He⁺ in a hard sphere with an electric field

In atomic units and without spin, H = ½p² − 2/r + 3z in the continuum ball r < 2, with ψ = 0 at its wall. Enclose E, the lowest level with L_z = 0. Levels are counted within that sector.

Bounds are rounded outwards (lower ones and floors down, upper ones up). Gaps come from the printed numbers.

Split off U = 3z, which is at least −6 in the ball. The rest separates, and local energies bound its first levels:
level | orbital | at least | with U = −6
1 | 1s | −1.934 | −7.934
2 | 2p | 0.574 | −5.426
3 | 2s | 1.680 | −4.320
4 | 3d | 2.485 | −3.515
5 | 4f | 4.572 | −1.428
6 | 3p | 5.046 | −0.954
7 | 5g | 6.919 | 0.919

Try f = (2 − r)Y(0, 0), where Y(ℓ, m) are normalized spherical harmonics with Condon–Shortley signs.
  zY(0, 0) = r[(√3/3)Y(1, 0)], and ⟨r⟩ = 1.
With ⟨½p²⟩ = 5/4 and ⟨1/r⟩ = 5/4, E ≤ 1.25 − 2.5 ≤ −1.250, and the variance is 6.241. Temple's bound E ≥ ⟨H⟩ − variance/(ρ − ⟨H⟩) needs a floor ρ under level 2 but above ⟨H⟩, and −5.426 is too low.

To raise it, replace U by sU − 6(1 − s), so that every level rises with s. A floor ρ for one level then stays valid at larger s. There, each negative root of (H − ρ)v = μ(H − ρ)²v in a basis gives a floor ρ + 1/μ for one of the levels below (Lehmann). With 105 polynomials, and each s chosen beforehand from their Ritz values:
s | floor used | new floors, from level 1 | seconds, given the matrices
0.3 | 0.919 for level 7 | −6.195, −3.856, −2.438, −1.754, 0.354, 0.790 | 0.005
0.35 | 0.790 for level 6 | −5.918, −3.627, −2.124, −1.464, 0.645 | 0.004
0.65 | 0.645 for level 5 | −4.342, −2.324, −0.401, 0.319 | 0.004
0.75 | 0.319 for level 4 | −3.855, −1.900, 0.107 | 0.004
1 | 0.107 for level 3 | −2.733, −0.823 | 0.004
With ρ = −0.823 as the floor for level 2, the single function f gives about −1.2500 − 6.241/0.427, so E ≥ −16. Three orthogonal functions, each normalized, do better:
function | row of H | row of H² | coefficient
(2 − r)Y(0, 0) | −1.250, 1.852, 0 | 7.80, 0.81, 3.70 | 5
r(2 − r)Y(1, 0) | 1.852, 0.875, 2.000 | 0.81, 12.50, 9.00 | −3
r²(2 − r)Y(2, 0) | 0, 2.000, 3.000 | 3.70, 9.00, 27.75 | 1
That mixture has ⟨H⟩ ≈ −87.935/35 ≈ −2.512, ⟨H²⟩ ≈ 293.95/35 ≈ 8.40 and variance 2.09, so −3.8 ≤ E ≤ −2.5.

Lehmann's lower bound is Temple's for the best mixture. Here it and Ritz's upper bound use polynomials in r, x, y and z that vanish at the wall, and Δ ≈ 1.91 is the distance to level 2.
degree | functions | Lehmann from −0.823 | Ritz | gap/Δ | seconds, given the matrices
1 | 1 | −16 | −1 | 7.9 | 0.003
2 | 3 | −4.1 | −2.4 | 0.89 | 0.003
3 | 6 | −3.23 | −2.67 | 0.29 | 0.003
4 | 10 | −2.782 | −2.726 | 0.029 | 0.003
5 | 15 | −2.7353 | −2.7322 | 0.0016 | 0.003
7 | 28 | −2.732694 | −2.732677 | 8.9e-6 | 0.004
9 | 45 | −2.732678917 | −2.732678817 | 5.2e-8 | 0.004
The first floor, −5.426, is below E itself.

The best function has ⟨z⟩ ≈ −0.600 (f has 0), and its largest weights are 0.69387 on Y(0, 0), 0.26116 on Y(1, 0), 0.04122 on Y(2, 0), 0.00356 on Y(3, 0) and 1.9e-4 on Y(4, 0) (uncertified).

Scaling the applied field:
factor | steps in s | level 2's floor before | after | lower | upper
0.1 | 1 | −0.026 | 0.545 | −1.93977 | −1.93976
0.3 | 2 | −1.226 | 0.344 | −1.99444 | −1.99443
0.7 | 3 | −3.626 | −0.312 | −2.29512 | −2.29511
1 | 5 | −5.426 | −0.823 | −2.73268 | −2.73267
1.3 | 8 | −7.226 | −1.285 | −3.37048 | −3.37046